Low levels of the Hellmann pseudopotential, bounded by tangent power laws

In the continuum in three dimensions, H = −½∇² + V(r) in atomic units, with V(r) = −1/r + 0.5e^(−r)/r. A level (n,ℓ) has n radial nodes and angular momentum ℓ. Bound (0,0), (0,1), (0,2), (1,1), (0,3), (1,2), (0,4), (2,1) and (1,3), with errors relative to each level's binding energy.

Bounds are rounded outwards (lower ones down, upper ones up). Errors and gaps come from the printed numbers.

Here V′ = 1/r² − 0.5(1 + r)e^(−r)/r² is positive, and V″ = 0.5(2 + 2r + r²)e^(−r)/r³ − 2/r³. If V is a convex function of h(r), each tangent c + a h lies below V and bounds every level from below, by min–max. Concavity gives upper bounds. Any contact radius t is valid. The tables round the best t, and give the tangent's a and c, the level in the potential a h, and the bound that results. Errors are measured from the middle of the node count's intervals, in the last table.

For h = −1/r, rV″ + 2V′ = 0.5e^(−r) is positive, so V is convex in h. Then a = 1 − 0.5(1 + t)e^(−t) and c = −0.5e^(−t). The Coulomb levels give E ≥ c − 0.5a²/N², with N = n + ℓ + 1. This is best where t³V′ = t − 0.5t(1 + t)e^(−t) equals N².
level | N | t | a | c | level of a h | lower | error
(0,0) | 1 | 1.42 | 0.7075 | −0.1209 | −0.2503 | −0.372 | 10%
(0,1) | 2 | 4.2 | 0.96101 | −0.00750 | −0.11544 | −0.1230 | 4.0%
(0,2) | 3 | 9 | 0.99938 | −0.000062 | −0.055487 | −0.05555 | 0.38%
(1,1) | 3 | 9 | 0.9994 | −0.00006 | −0.05549 | −0.0556 | 3.8%
(0,3) | 4 | 16 | 0.9999990 | −0.00000006 | −0.03124994 | −0.0312500 | 0.015%
(1,2) | 4 | 16 | 0.999999 | −0.0000001 | −0.0312499 | −0.03125 | 0.37%
(0,4) | 5 | 25 | 0.9999999998 | −0.00000000001 | −0.01999999999 | −0.020000000 | 0.00038%
(2,1) | 4 | 16 | 0.999999 | −0.0000001 | −0.0312499 | −0.03125 | 2.8%
(1,3) | 5 | 25 | 1.000000 | −7×10⁻¹² | −0.02000000 | −0.0200001 | 0.019%

For h = r², rV″ − V′ = 0.5(3 + 3r + r²)e^(−r)/r² − 3/r² is negative, so V is concave in h. Then a = 0.5/t³ − 0.25(1 + t)e^(−t)/t³ and c = 0.25(3 + t)e^(−t)/t − 1.5/t. The oscillator gives E ≤ c + M√(0.5a), with M = 4n + 2ℓ + 3. This is best where t³V′ = t − 0.5t(1 + t)e^(−t) equals 0.25M².
level | M | t | a | c | level of a h | upper | error
(0,0) | 3 | 2.6 | 0.02464 | −0.5369 | 0.3330 | −0.203 | 40%
(0,1) | 5 | 6.3 | 0.001986 | −0.2374 | 0.1576 | −0.079 | 33%
(0,2) | 7 | 12.3 | 0.00026868 | −0.12195 | 0.08113 | −0.0408 | 26%
(1,1) | 9 | 20 | 0.00006250 | −0.07500 | 0.05031 | −0.0246 | 54%
(0,3) | 9 | 20 | 0.00006250 | −0.07500 | 0.05031 | −0.0246 | 21%
(1,2) | 11 | 30 | 0.00001852 | −0.05000 | 0.03347 | −0.0165 | 47%
(0,4) | 11 | 30 | 0.00001852 | −0.05000 | 0.03347 | −0.0165 | 17%
(2,1) | 13 | 42 | 6.749×10⁻⁶ | −0.03571 | 0.02388 | −0.0118 | 61%
(1,3) | 13 | 42 | 6.749×10⁻⁶ | −0.03571 | 0.02388 | −0.0118 | 41%

For h = −1/√r, rV″ + 3V′/2 = 0.25(1 + r + 2r²)e^(−r)/r² − 0.5/r² is negative, so V is concave in h. Then a = 2/√t − (1 + t)e^(−t)/√t and c = 1/t + (−0.5/t − 1)e^(−t). By scaling, E ≤ c + 0.5ε(2a)^(4/3), where ε is a node-count bound for −∇² − 1/√r.
level | ε | t | a | c | level of a h | upper | error
(0,0) | −0.43804 | 1.67 | 1.1587 | 0.3542 | −0.6717 | −0.317 | 6.1%
(0,1) | −0.28661 | 4.6 | 0.90626 | 0.20625 | −0.31669 | −0.1104 | 6.7%
(0,2) | −0.2215 | 9.7 | 0.64195 | 0.10303 | −0.15454 | −0.0515 | 6.9%
(1,1) | −0.2098 | 11.4 | 0.59231 | 0.08771 | −0.13149 | −0.0437 | 18%
(0,3) | −0.184 | 16.9 | 0.4865 | 0.05917 | −0.08870 | −0.0295 | 5.6%
(1,2) | −0.17681 | 19.1 | 0.45763 | 0.05236 | −0.07856 | −0.0262 | 16%
(0,4) | −0.15917 | 26 | 0.392232 | 0.038462 | −0.057579 | −0.01911 | 4.4%
(2,1) | −0.16941 | 22 | 0.4264 | 0.04545 | −0.06850 | −0.0230 | 24%
(1,3) | −0.15423 | 29 | 0.37139 | 0.03448 | −0.05187 | −0.0173 | 13%

A validated node count gives the true levels. They are shown with the gap between the best bounds above, the uncertified mean radius, and the local power 1 + rV″/V′ there:
level | E between | envelope gap | ⟨r⟩ | power
(0,0) | −0.3375 and −0.3374 | 16% | 2.10 | −0.67
(0,1) | −0.11833 and −0.11832 | 11% | 5.36 | −0.93
(0,2) | −0.055338 and −0.055337 | 7.3% | 10.6 | −1.00
(1,1) | −0.05356 and −0.05355 | 22% | 13.0 | −1.00
(0,3) | −0.03124528 and −0.03124527 | 5.6% | 18.0 | −1.00
(1,2) | −0.031136 and −0.031135 | 16% | 21.1 | −1.00
(0,4) | −0.01999993 and −0.01999992 | 4.5% | 27.5 | −1.00
(2,1) | −0.030400 and −0.030399 | 27% | 23.7 | −1.00
(1,3) | −0.01999634 and −0.01999633 | 14% | 31.5 | −1.00

Of the eight steps between these levels in order of energy, the envelopes prove (0,0) < (0,1), (0,1) < (0,2), (1,1) < (0,3) and (2,1) < (0,4). Convexity in −1/r itself (Baumgartner–Grosse–Martin) puts (1,1) above (0,2), (1,2) above (0,3), (2,1) above (1,2) and (1,3) above (0,4), in fact by 0.0018, 0.00011, 0.00074 and 3.6×10⁻⁶. Concavity in r² puts (1,1) below (0,3), (1,2) below (0,4) and (2,1) below (1,3), in fact by 0.022, 0.011 and 0.010.